Blume–Capel model on the checkerboard lattice, with J₁, J₂, J₂′ and D

The infinite checkerboard lattice consists of the integer points (x, y) with x + y odd, with metric R² = x² + y². Only symmetries that also keep the grid of points with x and y both even count. Each site has a spin S = 0 or ±1, and H = Σ J SᵢSⱼ + Σ D Sᵢ², counting each pair once, with couplings labelled by symmetry class.

class | R² | example | pairs per site
1 | 2 | (1,0) to (0,1) | 2
2 | 4 | (−1,0) to (1,0) | 1
2′ | 4 | (0,1) to (2,1) | 1

Bound the ground-state energy per site, E₀, for (J₁, J₂, J₂′, D) = (3, 3, 1, 3), (5, 3, 2, 7) and (−4, 1, 1, 3).

With spatial averages Q = ⟨S²⟩ and C = ⟨SᵢSⱼ⟩, the energy per site is E = 2J₁C₁ + J₂C₂ + J₂′C₂′ + DQ. An inequality that holds in every state of a small cluster can be averaged over all the cluster's symmetry images. That makes it a linear constraint on these moments in any configuration, periodic or not. Below, a, b, c, … are the values on a cluster's sites, in order, and brackets give the classes of their pairs. Each step adds a constraint that the last optimum violates, and minimizes E again. The steps were picked from a wider search, with the final certificate known.

For (3, 3, 1, 3), E = 3Q + 6C₁ + 3C₂ + C₂′. Term by term, E ≥ −10 at the moments (Q, C₁, C₂, C₂′) = (0, −1, −1, −1).
On the pair a (1,0), b (0,1) [in class 1], a² + b² + 2ab ≥ 0 in all 3² states, so L₁ = Q + C₁ ≥ 0. It was −1 at the last optimum; now linear programming gives E ≥ −7 at (1, −1, −1, −1).
On the right triangle a (−1,0), b (1,0), c (0,1) [ac, bc in class 1; ab in 2], a² + b² + 2ab + ac + bc ≥ 0 in all 3³ states, so L₂ = Q + C₁ + C₂ ≥ 0. It was −1; now E ≥ −4 at (1, −1, 0, −1).
On (1,0), (0,1), (2,1) [ab, ac in 1; bc in 2′], 2a² + b² + c² + 3ab + 3ac + 2bc ≥ 0 in all 3³ states, so L₃ = 2Q + 3C₁ + C₂′ ≥ 0. It was −2; now E ≥ −2 at (1, −1, 0, 1).
On the sites of L₂, ab + ac + bc ≥ −1 in all 3³ states, so L₄ = 1 + 2C₁ + C₂ ≥ 0. It was −1; now E ≥ −8/5 at (4/5, −1/5, −3/5, −1).
On the sites of L₃, b² + c² + ab + ac + 2bc ≥ 0 in all 3³ states, so L₅ = Q + C₁ + C₂′ ≥ 0. It was −2/5; now E ≥ −4/3 at (2/3, −1/3, −1/3, −1/3).
On the square a (0,−1), b (−1,0), c (1,0), d (0,1), add these lines, whose means follow the arrows:
  a² + b² + c² + d² → 4Q
  2(ab + ac + bd + cd) → 8C₁
  2(ad + bc) → 4C₂
Over 3⁴ states the least sum is 0, so L₆ = Q + 2C₁ + C₂ ≥ 0. It was −1/3; now E ≥ −1 at (1, 0, −1, −1).
The certificate is E + 1 = 3L₆ + (1 + C₂′), in which no term is negative. From above, a search of periodic cells suggests S = −1 where x + y ≡ 1 mod 4; otherwise S = +1 (4-site √2×√2 cell). Per cell SᵢSⱼ sums to 0 over 8, −4 over 4 and −4 over 4 pairs, which matches the optimum, so E₀ = −1.
Relative to the ordering energy (a uniformly random configuration’s energy minus this one’s), 2 + 1 = 3, the gap went 300%, 200%, 100%, 33%, 20%, 11%, 0, and dropping one constraint reopens it to 11% (L₆). For general couplings the multipliers are 2D − 2J₁ on L₅, 2J₁ − D on L₆, J₂ + D − 2J₁ on (1 + C₂) and 2J₁ + J₂′ − 2D on (1 + C₂′). Varying D alone, the proof holds for 3 ≤ D ≤ 7/2.

For (5, 3, 2, 7), E = 7Q + 10C₁ + 3C₂ + 2C₂′. With L₁ to L₆, E ≥ 0 at (0, 0, 0, 0).
The certificate is E = 2L₁ + 2L₅ + 3L₆. Take S = 0 everywhere. Per cell SᵢSⱼ sums to 0 over 4, 0 over 2 and 0 over 2 pairs, which matches the optimum, so E₀ = 0.
Relative to the ordering energy, 14/3, dropping one constraint reopens the gap to 11% (L₆). Dropping just L₁ or L₅ costs nothing. For general couplings the multipliers are 2J₁ − 2J₂ − J₂′ on L₁, J₂′ on L₅, J₂ on L₆ and J₂ + D − 2J₁ on Q. Varying J₂ alone, the proof holds for 3 ≤ J₂ ≤ 4.

For (−4, 1, 1, 3), E = 3Q − 8C₁ + C₂ + C₂′. With L₁ to L₆, E ≥ −10 at (0, 1, −1, −1).
On the sites of L₁, the integer N = a−b has ⟨N⟩ = 0 and ⟨N²⟩ = 2Q − 2C₁, so N(N−1) ≥ 0 gives L₇ = Q − C₁ ≥ 0. It was −1; now E ≥ −7 at (1, 1, −1, −1).
On the sites of L₃, (b+c−2a)(b+c−2a−1) ≥ 0 gives L₈ = 3Q − 4C₁ + C₂′ ≥ 0. It was −2; now E ≥ −5 at (1, 1, −1, 1).
On the sites of L₂, (2c−a−b)(2c−a−b−1) ≥ 0 gives L₉ = 3Q − 4C₁ + C₂ ≥ 0. It was −2; now E ≥ −3 at (1, 1, 1, 1).
The certificate is E + 3 = L₈ + L₉ + 3(1 − Q). Take S = +1 everywhere. Per cell SᵢSⱼ sums to 4 over 4, 2 over 2 and 2 over 2 pairs, which matches the optimum, so E₀ = −3.
Relative to the ordering energy, 2 + 3 = 5, the gap went 140%, 80%, 40%, 0, and dropping one constraint reopens it to 40% (L₈) or 40% (L₉). For general couplings the multipliers are J₂′ on L₈, J₂ on L₉, 3J₂ + 3J₂′ − D on (1 − Q) and −2J₁ − 4J₂ − 4J₂′ on (1 − C₁). Varying J₂′ alone, the proof holds for 0 ≤ J₂′ ≤ 1.

The searches whose results were kept took 0.04 s, with candidate clusters and inequalities already listed.